Stretching zero-point energy of iodo(methyl)germane

Consider the 7 bonds of iodo(methyl)germane (SMILES [CH3][GeH2][I]), leaving out all other motion: 1 is Ge–I (2.561 Å, a = 1.29 Å⁻¹); 2 is C–Ge (1.960 Å, a = 1.49 Å⁻¹); 3 and 4 are Ge–H (1.542 Å, a = 1.46 Å⁻¹); 5 and 6 are C–H (1.099 Å, a = 1.93 Å⁻¹); 7 is C–H (1.102 Å, a = 1.93 Å⁻¹). With Δrᵢ a bond's extension and aᵢ its Morse parameter, let xᵢ = aᵢΔrᵢ ∈ ℝ, pᵢ = −i∂/∂xᵢ and yᵢ = 1 − exp(−xᵢ). Wilson's kinetic matrix and B3LYP/def2-SVP force constants, rounded and without couplings under 0.4%, give symmetric matrices g and f. In cm⁻¹, H = p·gp + y·fy, with

p·gp = 0.601p₁² + 3.63p₂² + 36.1(p₃² + p₄²) + 67.5(p₅² + p₆² + p₇²) − 0.28p₁p₂ − 0.24(p₁p₃ + p₁p₄) − 0.37(p₂p₃ + p₂p₄) − 2.8(p₂p₅ + p₂p₆) − 2.7p₂p₇ − 0.34p₃p₄ − 3.4(p₅p₆ + p₅p₇ + p₆p₇),
y·fy = 24400y₁² + 29800y₂² + 31500(y₃² + y₄²) + 36500(y₅² + y₆²) + 35800y₇² + 1400y₁y₂ + 460(y₁y₃ + y₁y₄) + 330(y₂y₃ + y₂y₄) + 500y₂y₇.

Bound its lowest eigenvalue E. All claims are about this model, not about experiment.

Bounds, including any figure marked "at least", are rounded outwards (lower ones down, upper ones up); within lower bounds, ε and d·η/2 are rounded up, and the bonds' energies down. The percentages below come from the printed numbers.

Uncoupled, each bond would be a Morse oscillator with energy √(gᵢᵢfᵢᵢ) − gᵢᵢ/4, in all 120.946 + 327.991 + 2·1057.347 + 2·1552.759 + 1537.635 = 7206.784. Since |2gᵢⱼpᵢpⱼ| ≤ ε(gᵢᵢpᵢ² + gⱼⱼpⱼ²) for ε = |gᵢⱼ|/√(gᵢᵢgⱼⱼ), and likewise for f, paying for the cross terms leaves the shares (0.853, 0.604, 0.952, 0.952, 0.858, 0.858, 0.861) of the gᵢᵢ and (0.956, 0.954, 0.985, 0.985, 1, 1, 0.992) of the fᵢᵢ. So E ≥ 109.22 + 249.11 + 2·1024.03 + 2·1439.44 + 1422.12 = 6707.39, and with one quantum in bond 1 the next level is at least 6925.07.

Completing a square with any vector field F(x) gives p·gp ≥ div F − F·g⁻¹F. Take F = N(y − η) for a matrix N with diagonal d, so that div F = Σdᵢ(1 − yᵢ), and put η = f⁻¹d/2. What remains is a quadratic form, and

E ≥ tr N − d·η/2 whenever f − Nᵀg⁻¹N ⪰ 0.

For N = diag(105, 221.9, 1055.2, 1055.2, 1488.8, 1488.8, 1477.6) that matrix has the pivots 5860, 15600, 587, 508, 2960, 2190, 11.0, and E ≥ 6892.5 − 63.70. The choice N = √(gf) makes the matrix vanish. Its trace is half the sum of the harmonic frequencies 240.9, 649.0, 2127.6, 2137.8, 3048.8, 3160.1, 3178.6, which before their rounding is at least 7271.292. It has d = (120.50, 325.70, 1066.35, 1066.35, 1569.18, 1569.18, 1554.04) and η = (0.00201, 0.00505, 0.0169, 0.0169, 0.0215, 0.0215, 0.0217), whose unrounded values give d·η/2 ≤ 69.517.

From above, take the product of exp(−bᵢ(1 − mᵢ)xᵢ + bᵢyᵢ), with b = (201.5, 90.61, 29.54, 29.54, 23.25, 23.25, 23.03) and means ⟨y⟩ = m = (0.00202, 0.0051, 0.0169, 0.0169, 0.0215, 0.0215, 0.0217). Its energy is 3568.45 (kinetic) + 3568.88 (variances) + 69.63 (m·fm). Ritz's method multiplies it by polynomials in y. Each distance below is to the best opposite bound, 7201.775 or 7201.792, relative to the anharmonic correction 69.517.

method | bound | distance | time
N diagonal | ≥ 6828.80 | 537% | 30 ms
N on bonds that meet (31 entries) | ≥ 7201.07 | 1.0% | 60 ms
N full (49 entries) | ≥ 7201.775 | 0.024% | 40 ms
degree 0 (1 function) | ≤ 7207.0 | 7.5% | 50 ms
degree 2 (36 functions) | ≤ 7201.89 | 0.17% | 50 ms
degree 4 (330 functions) | ≤ 7201.793 | 0.026% | 70 ms
degree 6 (1716 functions) | ≤ 7201.792 | 0.024% | 100 ms

Temple's inequality cannot start, since 6925.07 is 277 below the trial energy. So 7201.775 ≤ E ≤ 7201.792 for iodo(methyl)germane, and the uncoupled value is too high by at least 4.9.

Forcing some entries of N to zero, and maximizing its trace again, shows what the 5 kinds of pair with the largest |NᵢⱼNⱼᵢ| are worth; the loss is the fall in the lower bound. Couplings are relative to the geometric mean of the diagonal, and the correlation of the y's is the Ritz state's.

pairs | bonds | in g | in f | correlation | loss
(2,5) (2,6) | C–Ge, C–H | −0.089 | 0 | −0.035 | 92
(5,6) | C–H, C–H | −0.025 | 0 | −0.013 | 39
(5,7) (6,7) | C–H, C–H | −0.025 | 0 | −0.013 | 55
(2,7) | C–Ge, C–H | −0.086 | 0.008 | −0.037 | 56
(1,2) | Ge–I, C–Ge | −0.095 | 0.026 | −0.054 | 14

For other masses, recalculate the full N, and the Ritz value at degree 6 with b and m adapted to the new g. A deuteron on bond 3 makes g₃₃ = 18.29 and 6898.797 ≤ E ≤ 6898.814. A deuteron on bond 5 makes g₅₅ = 36.37 and 6790.903 ≤ E ≤ 6790.923. A deuteron on bond 7 makes g₇₇ = 36.37 and 6794.923 ≤ E ≤ 6794.943. In this model deuterium therefore prefers bond 5 (C–H), by at least 4.0 cm⁻¹.

Gaps and ratios use the printed bounds unless stated. Intermediate decimals and uncertified values are each rounded from full precision. The final lower bound is that of the full N, kept to eight decimals.